Magnetization steps of spins 1 on a closed ladder of 3 rungs with crossed diagonals

All 6 sites have spin s = 1. H = Σ J Sᵢ·Sⱼ over 15 bonds:
J = 2 on 1–4, 2–5, 3–6
J = 1 on 1–2, 1–3, 1–5, 1–6, 2–3, 2–4, 2–6, 3–4, 3–5, 4–5, 4–6, 5–6
Bound the lowest energy E(S) of each total spin. With M the total Sᶻ, which M are provably the ground state's in H − hM?

Bounds on E(S) are rounded outwards (lower ones down, upper ones up). Gaps, steps and percentages come from the printed numbers.

The polarized state has E(6) = 12×1 + 3×2 = 18. A magnon Σ uᵢS⁻ᵢ lowers this by ε if εuᵢ = Σⱼ J sⱼ(uᵢ − uⱼ). Here Σⱼ J sⱼ is 6 on every site, which leads to ε(ε − 6)²(ε − 8)³ = 0. The largest ε is 8 (3-fold). With each spin split into 2s spins 1/2, magnons are bosons whose hard cores and SᶻSᶻ repulsion (J > 0) only raise the energy, so E(6 − k) ≥ 18 − 8k, and ε is the saturation field. A mode with this ε has u = 1 on {1} and −1 on {4}, and 0 elsewhere.

For S = 3, split H − 4M into solvable pieces, whose minima add up to a lower bound. S(A) sums the spins on the sites A. M′ is a piece's own M:
  0.5 S(1,2,4,5)² − 2M′ is least at spin 1: 0.5×2 − 2×1 = −1; likewise S(1,3,4,6)² and S(2,3,5,6)²
Bonds in several pieces get their full J: 2×1 = 2 on 1–4 (and bonds equivalent by symmetry). The pieces' fields total 2×2 = 4 on every site. Subtract the squares' s(s+1) terms, 12. The sum is −3×1 − 12 = −15, so at M = S, E(S) ≥ −15 + 4S.

A moment bound minimizes ⟨H⟩ requiring only ⟨O†O⟩ ≥ 0 for spin polynomials O of a given degree (at degree 3, scalars and vectors on connected sites), and that S² acts as S(S+1) in the moments used. From degree 2 it also uses two facts about a sector's lowest state: ⟨[H, Sᵢ·Sⱼ×Sₖ]⟩ = 0, and ⟨[O, [H, O]]⟩ ≥ 0 for O = Σ c Sᵢ·Sⱼ. At S = 3 the sizes are 2 (<0.1 s), 11 (<0.1 s) and 34 (0.2 s) moments. Certified bounds on E(S), with the pieces retuned for each S:
S | multiplets | magnons ≥ | pieces ≥ | degree 1 ≥ | degree 2 ≥ | degree 3 ≥ | trial ≤
5 | 5 | 10.000 | 10.000 | 7.999 | 9.666 | 9.999 | 10.000
4 | 15 | 2.000 | 3.000 | 1.333 | 2.666 | 2.999 | 3.001
3 | 29 | −6.000 | −3.000 | −4.001 | −3.001 | −3.001 | −2.999
2 | 40 | −14.000 | −7.000 | −8.001 | −7.334 | −7.001 | −6.999
1 | 36 | −22.000 | −10.000 | −10.667 | −10.329 | −10.001 | −9.999
0 | 15 | −30.000 | −12.000 | −12.001 | −12.001 | −12.001 | −11.999

Relative to the spectrum's width, about 18 + 11.999 = 29.999, the worst gaps to the trial energies are 60% for magnons (at S = 0), mere rounding for pieces, 6.7% for degree 1 (at S = 5), 1.1% for degree 2 (at S = 2) and mere rounding for degree 3.

M = S is lowest wherever its trial energy − hS is below the lower bound − hS′ of every other spin S′. That proves these steps below saturation:
  M = 0 between h = 0 and −10 + 11.999 = 1.999
  M = 1 between h = −9.999 + 12 = 2.001 and −7 + 9.999 = 2.999
  M = 2 between h = −6.999 + 10 = 3.001 and −3 + 6.999 = 3.999
  M = 3 between h = −2.999 + 7 = 4.001 and 3 + 2.999 = 5.999
  M = 4 between h = 3.001 + 3 = 6.001 and 10 − 3.001 = 6.999
  M = 5 between h = 10 − 3 = 7 and 18 − 10 = 8
The widest of these, at M = 0, spans 25% of the saturation field.